Pairing of 14 active electrons in shells of a cubic grain: quasi-spin bounds

Above ten frozen levels, the model keeps six levels at ε = 0, 2, 4, 5, 7, 8 (in model units), with room for 3, 3, 6, 4, 6, 6 time-reversed pairs. Of the 14 electrons, one in level 1 and one in level 4 stay unpaired (seniority 2), and their fixed energy 5 is left out. With p_j pairs in level j, and S₊ = Σ S_j₊ creating a pair in any state,
H = 4 p₂ + 8 p₃ + 10 p₄ + 14 p₅ + 16 p₆ − G S₊S₋, G = 0.3.
Bound the lowest energy E in this sector.

Bounds are rounded outwards (lower ones down, upper ones up), and the terms that go into them to the safe side. Gaps come from the printed numbers, unless stated otherwise.

Blocking leaves Ω = 2, 3, 6, 3, 6, 6 places for 6 pairs. The levels are quasi-spins 1, 3/2, 3, 3/2, 3, 3, with S_j₊S_j₋ = p_j(Ω_j − p_j + 1). The Fermi sea p = (2, 3, 1, 0, 0, 0) gives E ≤ 20 − 0.3·(2·1 + 3·1 + 1·6) = 16.7. The total quasi-spin is ≤ 13, so its Casimir gives S₊S₋ ≤ 6·21 = 126 and E ≥ 20 − 0.3·126 = −17.8. The state φ that attains 126 fills each level to 3/13, and has energy (3/13)·270 − 37.8 ≤ 24.51.

Schur complement. The state φ draws 6 of 26 places without replacement, so its energy variance is (6·20/25)·[3444/26 − (270/26)²] ≤ 118.183. Orthogonal to φ the quasi-spin is ≤ 12, so S₊S₋ ≤ 5·20 and H ≥ 20 − 0.3·100 = −10. With φ's energy rounded down, the lower root of (24.507 − E)(−10 − E) = 118.183 gives E ≥ −13.14.

Pair vibrations (RPA). Close the lowest two levels, with five pairs and energy 12. Let b = S_j₋/√Ω_j above and S_j₊/√Ω_j below. Then b†b is at most the number of excitations and [b, b†] ≤ 1, so Bogoliubov's sum of squares for true bosons, if stable, still bounds H from below. Give the bosons the coupling 0.14, and bound the other 0.16 of G by the Casimir. The modes solve
2/z + 3/(z − 4) + 6/(8 − z) + 3/(10 − z) + 6/(14 − z) + 6/(16 − z) = 1/0.14.
At z = 6.168 the left side is at most 0.3243 + 1.3838 + 3.2752 + 0.7829 + 0.7661 + 0.6103 < 1/0.14, so this chemical potential is stable, and the roots below that are ≤ 0.331 and 5.034. Their shifts from the closed levels give the zero-point energy, and the extra pair counts at the chemical potential, so E ≥ 12 + 6.168 − (0.331 − 0) − (5.034 − 4) − 0.16·126 ≥ −3.36.

Two-level pieces. Write H as a sum of five pieces, each with one step of the spectrum and a share of G, so that E is at least the sum of their minima. With q pairs above level k, a piece is tridiagonal in q, for two quasi-spins that Perron–Frobenius makes maximal.
k | piece | quasi-spins | q | lowest ≥
1 | 4 q − 0.012 S₊S₋ | 1, 12 | 4 to 6 | 14.960
2 | 4 q − 0.135 S₊S₋ | 5/2, 21/2 | 1 to 6 | −2.248
3 | 2 q − 0.06 S₊S₋ | 11/2, 15/2 | 0 to 6 | −3.554
4 | 4 q − 0.09 S₊S₋ | 7, 6 | 0 to 6 | −6.334
5 | 2 q − 0.003 S₊S₋ | 10, 3 | 0 to 6 | −0.273
Piece 1 has diagonal (14.968, 18.776, 22.632) and off-diagonal −0.012·(√200, √228). Shifted by −14.960, its pivots are 0.00800, 0.216, 7.5 > 0.
Piece 2 has diagonal (0.49, 1.52, 3.09, 5.2, 7.85, 11.04) and off-diagonal −0.135·(√200, √456, √648, √680, √480). Shifted by 2.248, its pivots are 2.74, 2.44, 1.93, 1.32, 0.715, 1.1 > 0.
Piece 3 has diagonal (−2.16, −1, 0.4, 2.04, 3.92, 6.04, 8.4) and off-diagonal −0.06·(√540, √980, √1248, 36, √1100, √660). Shifted by 3.554, its pivots are 1.39, 1.16, 0.911, 0.663, 0.440, 0.589, 7.9 > 0.
Summing all five, E ≥ 2.55.

Barta. No off-diagonal element of H is positive, so E is at least the least local energy Hψ/ψ of any ψ > 0. With the amplitude Π x_j^p_j on each placement of the 6 pairs, Hψ/ψ = Σ 2ε_j p_j − G[6 + (Σ p_j/x_j)(Σ (Ω_j − p_j) x_j)]. For x = 1, 0.7262, 0.3253, 0.2538, 0.1855, 0.163, the five lowest of the 364 fillings p and the highest are
(0, 0, 0, 0, 0, 6): 96 − 0.3·(6 + 36.81·8.0048) ≥ 5.80
(2, 3, 1, 0, 0, 0): 20 − 0.3·(6 + 9.206·4.4789) ≥ 5.83
(0, 0, 0, 3, 3, 0): 72 − 0.3·(6 + 27.993·7.6649) ≥ 5.83
(2, 0, 4, 0, 0, 0): 32 − 0.3·(6 + 14.297·5.6816) ≥ 5.83
(0, 0, 0, 0, 1, 5): 94 − 0.3·(6 + 36.066·7.9823) ≥ 5.83
(0, 3, 0, 0, 0, 3): 60 − 0.3·(6 + 22.537·6.3152) ≥ 15.50
So E ≥ 5.80.

The projected BCS state (S₁₊ + 0.54 S₂₊ + 0.25 S₃₊ + 0.19 S₄₊ + 0.12 S₅₊ + 0.1 S₆₊)⁶|blocked⟩/6! has a squared norm of about 0.131, the t⁶ coefficient of (1 + t)² (1 + 0.2916 t)³ (1 + 0.0625 t)⁶ (1 + 0.0361 t)³ (1 + 0.0144 t)⁶ (1 + 0.01 t)⁶. It has ⟨p⟩ ≈ 1.71, 1.84, 1.39, 0.433, 0.369, 0.260 and, from unrounded values, Σ 2ε_j⟨p_j⟩ ≤ 32.1061 and ⟨S₊S₋⟩ ≥ 78.5495, so E ≤ 32.1061 − 0.3·78.5495 ≤ 8.542. Barta's least and greatest local energies Hψ/ψ for a converged ψ > 0 (364 components, 30 ms) give 8.493 ≤ E ≤ 8.494, with ⟨p⟩ ≈ 1.71, 1.85, 1.40, 0.416, 0.366, 0.265. That upper bound is a gain of 8.206 on the sea, of which this projected state misses 0.58%.

The column G = 0.3 gives the gap from each lower bound above to 8.494, as a share of that gain. The other two use their own gains, and retuned, unrounded bounds.
method | G = 0.075 | G = 0.3 | G = 1.2 | time
Casimir | 3251% | 320% | 38% | <1 ms
Schur | 3559% | 264% | 14% | <1 ms
bosons | 12% | 144% | 24% | 0.2 s
two-level pieces | 515% | 72% | 2.8% | 0.2 s
Barta | 242% | 33% | 0.97% | 50 ms